Ground-state positivity for a cluster–Ising model on a star with three arms

Each site has a spin ½ with Pauli matrices X, Y, Z, and a string is a product of these. Without a trial state, bound ⟨O⟩ from below in every ground state, for
  (a) H = −X₁Z₂Z₃Z₄ − Z₁X₂ − Z₁X₃ − Z₁X₄ − X₁X₂ − X₁X₃ − X₁X₄
    O = Z₁X₃
  (b) H = −3X₁Z₂Z₃Z₄ − Z₁X₂ − Z₁X₃ − Z₁X₄ + 2Z₁Z₂ + 2Z₁Z₃ + 2Z₁Z₄
    O = X₁Z₂Z₃Z₄
  (c) H = −X₁Z₂Z₃Z₄ − Z₁X₂ − Z₁X₃ − Z₁X₄ − 2Z₁Z₂ − 2Z₁Z₃ − 2Z₁Z₄
    O = Z₁Z₂

Lower bounds are rounded down. Percentages come from the rounded numbers as printed.

(a) No operator A can lower a ground state's energy E₀, so ⟨A†[H, A]⟩ = ⟨A†(H − E₀)A⟩ ≥ 0. Write Re for the Hermitian part. Squares have nonnegative means in any state. A commutator with H has mean 0 in any eigenstate. Take
  A₁ = 2X₁ + iY₁X₃ + 2X₃
    [H, A₁] = −4iX₁Z₂Y₃Z₄ − 4iY₁X₂ − 2X₁X₂X₃ + 2Z₁X₂X₃ − 4iY₁X₃ − 2X₁ + 2Z₁ − 4iY₁X₄ − 2X₁X₃X₄ + 2Z₁X₃X₄
    Re(A₁†[H, A₁]) = −8 + 8X₁Z₂Z₃Z₄ + 14Z₁X₂ − 8X₂X₃ + 14Z₁X₃ + 14Z₁X₄ − 8X₃X₄ − 2X₁X₂ − 2X₁X₃ − 2X₁X₄ − 4Z₁Z₂Z₃Z₄
  A₂ = 7Z₃ − 5iZ₁Y₃ − 4iX₁Y₃
    [H, A₂] = 8Z₂X₃Z₄ + 2Y₁X₂Y₃ + 14iZ₁Y₃ − 18Z₃ + 2Y₁Y₃X₄ + 14iX₁Y₃
    Re(A₂†[H, A₂]) = −252 + 32X₁Z₂Z₃Z₄ − 8Z₁X₂ + 188Z₁X₃ − 8Z₁X₄ + 10X₁X₂ + 170X₁X₃ + 10X₁X₄ + 40Z₁Z₂Z₃Z₄
  A₃ = 16 − 4X₁Z₂Z₃Z₄ − X₁X₂ − 16X₁X₃ − X₁X₄ − 11iY₁
    A₃†A₃ = 651 − 128X₁Z₂Z₃Z₄ − 32X₁X₂ − 512X₁X₃ − 32X₁X₄ − 88Z₁Z₂Z₃Z₄ + 32X₂X₃ + 2X₂X₄ − 22Z₁X₂ + 32X₃X₄ − 352Z₁X₃ − 22Z₁X₄
  i[H, Y₁]/2 = Z₁Z₂Z₃Z₄ − X₁X₂ − X₁X₃ − X₁X₄ + Z₁X₂ + Z₁X₃ + Z₁X₄, whose mean is 0
Let W = 4Re(A₁†[H, A₁]) + 3Re(A₂†[H, A₂]) + A₃†A₃ − 10(i[H, Y₁]/2), and compare it with O term by term:
operator | coefficient in W | in 258·O
Z₁X₃ | 4·14 + 3·188 − 352 − 10 = 258 | 258
X₁Z₂Z₃Z₄ | 4·8 + 3·32 − 128 = 0 | 0
Z₁X₂ | 4·14 + 3·(−8) − 22 − 10 = 0 | 0
X₂X₃ | 4·(−8) + 32 = 0 | 0
Z₁X₄ | 4·14 + 3·(−8) − 22 − 10 = 0 | 0
X₃X₄ | 4·(−8) + 32 = 0 | 0
X₁X₂ | 4·(−2) + 3·10 − 32 − 10·(−1) = 0 | 0
X₁X₃ | 4·(−2) + 3·170 − 512 − 10·(−1) = 0 | 0
X₁X₄ | 4·(−2) + 3·10 − 32 − 10·(−1) = 0 | 0
Z₁Z₂Z₃Z₄ | 4·(−4) + 3·40 − 88 − 10 = 6 | 0
X₂X₄ | 2 | 0
1 | 4·(−8) + 3·(−252) + 651 = −137 | 0
So 258·O = W + 137 − 6Z₁Z₂Z₃Z₄ − 2X₂X₄. As ⟨W⟩ ≥ 0 and no string's mean exceeds 1 in size, ⟨O⟩ ≥ (137 − 6 − 2)/258 = 1/2 = 0.5.

Numerically (uncertified) the mean is 0.800, of which the bound proves 63%.

(b) Take
  A₁ = 2Z₁ − iY₁Z₂Z₃Z₄
    [H, A₁] = 12iY₁Z₂Z₃Z₄ − 6Z₁ − 4X₁Z₃Z₄ − 4X₁Z₂Z₄ − 4X₁Z₂Z₃
    Re(A₁†[H, A₁]) = −24 + 30X₁Z₂Z₃Z₄ − 4Z₁Z₂ − 4Z₁Z₃ − 4Z₁Z₄
Let W = Re(A₁†[H, A₁]):
operator | in W | in 30·O
X₁Z₂Z₃Z₄ | 30 | 30
Z₁Z₂ | −4 | 0
Z₁Z₃ | −4 | 0
Z₁Z₄ | −4 | 0
1 | −24 | 0
So 30·O = W + 24 + 4Z₁Z₂ + 4Z₁Z₃ + 4Z₁Z₄. Thus ⟨O⟩ ≥ (24 − 4 − 4 − 4)/30 = 2/5 = 0.4.

Numerically the mean is 0.608, of which the bound proves 66%.

(c) Take
  A₁ = 7Y₂ − 11iZ₁X₂ + iX₁X₂Z₃Z₄
    [H, A₁] = 14iX₁X₂Z₃Z₄ − 42Y₂ − 14iZ₁Z₂ + 2Y₁Z₃Z₄ + 28iZ₁X₂ + 4Y₁X₂Z₄ + 4Y₁X₂Z₃
    Re(A₁†[H, A₁]) = −588 + 56X₁Z₂Z₃Z₄ + 100Z₁X₂ + 28Y₁Y₂Z₃Z₄ + 658Z₁Z₂ + 4Z₁Z₃ + 4Z₁Z₄ + 22X₁X₂Z₃Z₄ + 44X₁Z₄ + 44X₁Z₃
  i[H, Y₁Z₃Z₄]/2 = Z₁Z₂ − X₁X₂Z₃Z₄ − 2X₁Z₂Z₃Z₄ − 2X₁Z₄ − 2X₁Z₃, whose mean is 0
  i[H, Y₂]/2 = −X₁X₂Z₃Z₄ + Z₁Z₂ − 2Z₁X₂, whose mean is 0
Let W = Re(A₁†[H, A₁]) + 22(i[H, Y₁Z₃Z₄]/2) + 40(i[H, Y₂]/2):
operator | in W | in 720·O
Z₁Z₂ | 658 + 22 + 40 = 720 | 720
X₁Z₂Z₃Z₄ | 56 + 22·(−2) = 12 | 0
Z₁X₂ | 100 + 40·(−2) = 20 | 0
Y₁Y₂Z₃Z₄ | 28 | 0
Z₁Z₃ | 4 | 0
Z₁Z₄ | 4 | 0
X₁X₂Z₃Z₄ | 22 + 22·(−1) + 40·(−1) = −40 | 0
X₁Z₄ | 44 + 22·(−2) = 0 | 0
X₁Z₃ | 44 + 22·(−2) = 0 | 0
1 | −588 | 0
So 720·O = W + 588 − 12X₁Z₂Z₃Z₄ − 20Z₁X₂ − 28Y₁Y₂Z₃Z₄ − 4Z₁Z₃ − 4Z₁Z₄ + 40X₁X₂Z₃Z₄. Thus ⟨O⟩ ≥ (588 − 12 − 20 − 28 − 4 − 4 − 40)/720 = 2/3 ≥ 0.6666.

Numerically the mean is 0.838, of which the bound proves 80%.